Relaxation of a shock in a biased exclusion process with up to 3 particles a site

A particle hops from a site with a to a neighbour with b at rate u(a)v(b) times 16/17 to the right and 1/17 to the left, where u(1…3) = 1, 1, 1 and v(0…2) = 1, 1, 1. Detailed balance makes minus the generator similar to a symmetric H = Σhᵢ on the infinite chain. Bound Δ, the infimum of its positive spectrum over finite changes to the empty chain, the full chain and the kink that is empty on the left and full on the right.

All bounds are rounded outwards (lower ones down, upper ones up). The percentage width comes from the printed bounds, as does the percentage after “at least”, which is rounded down.

By occupations, minus the generator has these nonzero blocks on one bond:
01 10 (and 1 more with this spectrum): [[1,−1], [−16,16]]/17, eigenvalues 0, 1
02 11 20 (and 1 more with this spectrum): [[1,−1,0], [−16,17,−1], [0,−16,16]]/17, eigenvalues 0, 13/17, 21/17
03 12 21 30: [[1,−1,0,0], [−16,17,−1,0], [0,−16,17,−1], [0,0,−16,16]]/17, characteristic polynomial x(x − 1)(289x² − 578x + 257), eigenvalues 0, (17 − 4√2)/17, 1, (17 + 4√2)/17
The largest eigenvalue of any block is at most 7/5. The slowest blocks on two bonds are
001 010 100 (and 1 more with this spectrum): [[1,−1,0], [−16,17,−1], [0,−16,16]]/17, eigenvalues 0, 13/17, 21/17
002 011 020 101 110 200 (and 1 more with this spectrum): [[1,−1,0,0,0,0], [−16,18,−1,−1,0,0], [0,−16,17,0,−1,0], [0,−16,0,17,−1,0], [0,0,−16,−16,33,−1], [0,0,0,0,−16,16]]/17, characteristic polynomial x(x − 1)(289x² − 578x + 257)(289x² − 867x + 546), eigenvalues 0, (17 − 4√2)/17, (51 − √417)/34, 1, (17 + 4√2)/17, …
3 particles (and 1 more with this spectrum): characteristic polynomial x(289x² − 510x + 205)(289x² − 646x + 341)(289x² − 867x + 562)(289x³ − 1445x² + 2232x − 1028), eigenvalues 0, (15 − 2√5)/17, 0.843, (19 − 2√5)/17, (51 − √353)/34, …
4 particles (and 1 more with this spectrum): eigenvalues 0, 0.736, 0.837, 0.910, 0.932, …

Upper bounds. A lone particle or hole has the band w(1 − (8/17)cos k), with w = 1, so Δ ≤ 9/17. A kink's sector has exactly one zero mode, so by min–max the second level of any truncation is at least Δ. The configurations …0033…, …001233…, …0010233…, …002133…, …0013233… give [[1,−1,0,0,0], [−16,19,−1,−1,−1], [0,−16,19,0,0], [0,−16,0,19,0], [0,−16,0,0,19]]/17, whose lowest level is about 0.00159 and whose second is at most 0.749. A droplet, a few particles in the empty chain or holes in the full one, has no zero mode, so its first level counts. It is taken up to translation, at k = 0. Keeping more and more configurations, and leaving out sectors that repeat a last bound:
sector of | configurations kept | Δ ≤ | seconds, including any abandoned larger truncations
…0033… | 5, 22, 198 | 0.749, 0.547, 0.5164 | 0.6
…00133… | 7, 27, 232 | 0.782, 0.617, 0.557 | 0.7
…00200… | 3, 5, 9, 15, 31 | 0.786, 0.779, 0.779, 0.779, 0.779 | 0.04
…00300… | 6, 15, 45, 120, 496 | 0.858, 0.856, 0.856, 0.856, 0.856 | 0.8
…003100… | 10, 31, 122, 441 | 0.961, 0.901, 0.901, 0.901 | 0.9

Lower bounds. Let εₘ be the least nonzero level of m consecutive terms with open ends. Terms more than 1 apart commute, so their products are ≥ 0, and ‖h‖ ≤ 7/5. Squaring the block and adding its translates, as Knabe did, then gives Δ ≥ (mεₘ − 7/5)/(m − 1). Gosset and Mozgunov's weights j(m + 1 − j) on the terms give (35/32)(ε₅ − 1/5) at m = 5. More flexibly, a semidefinite program makes Σᵢⱼhᵢhⱼ/(m − |i − j|) − γΣhᵢ/m + Y⊗1 − 1⊗Y ≥ 0 on the block, where Y acts on the excited states of m − 1 terms, within each class of strings that they connect. Over all translates Y cancels and only distant products are missing, so H² ≥ γH and Δ ≥ γ.
m | largest matrix | εₘ ≥ | particles in it | Knabe | Gosset–Mozgunov | unknowns in Y | γ | seconds
2 | 12 | 0.6192 | 3 | none | none | 14 | 0.5089 | 0.06
3 | 44 | 0.5734 | 6 | 0.1601 | 0.213 | 258 | 0.5141 | 0.2
4 | 155 | 0.5543 | 6 | 0.2724 | 0.326 | 3918 | 0.5144 | 15
5 | 580 | 0.5389 | 9 | 0.323 | 0.370 | – | not run | 1

What mattered at m = 3. Each version of that inequality is limited by a worst block state (uncertified), whose products at distance 0, 1, … add up to about the best γ, in units of its energy. With Y = 0 it has 19, 62, 19% of its energy on successive terms, whereas Y forces equal shares.
version | % of its energy in the leading parts of h, by particles n on the bond | products by distance | γ
Y = 0 | n = 3: 61.2, n = 1: 17.0, n = 5: 17.0, n = 2: 2.4, the rest: 2.4 | 0.849, −0.395, 0.002 | 0.455
no products beyond distance 1 | n = 3: 34, n = 1: 31, n = 5: 31, n = 2: 2, the rest: 2 | 0.905, −0.394 | 0.5106
full | n = 3: 33.0, n = 1: 31.8, n = 5: 31.8, n = 2: 1.7, the rest: 1.7 | 0.908, −0.395, 0.001 | 0.5141

So 0.5144 ≤ Δ ≤ 0.5164, a width of 0.39% of the upper bound. The sector of …0033… therefore has a level at least 2.4% below the lone particle's and hole's bands.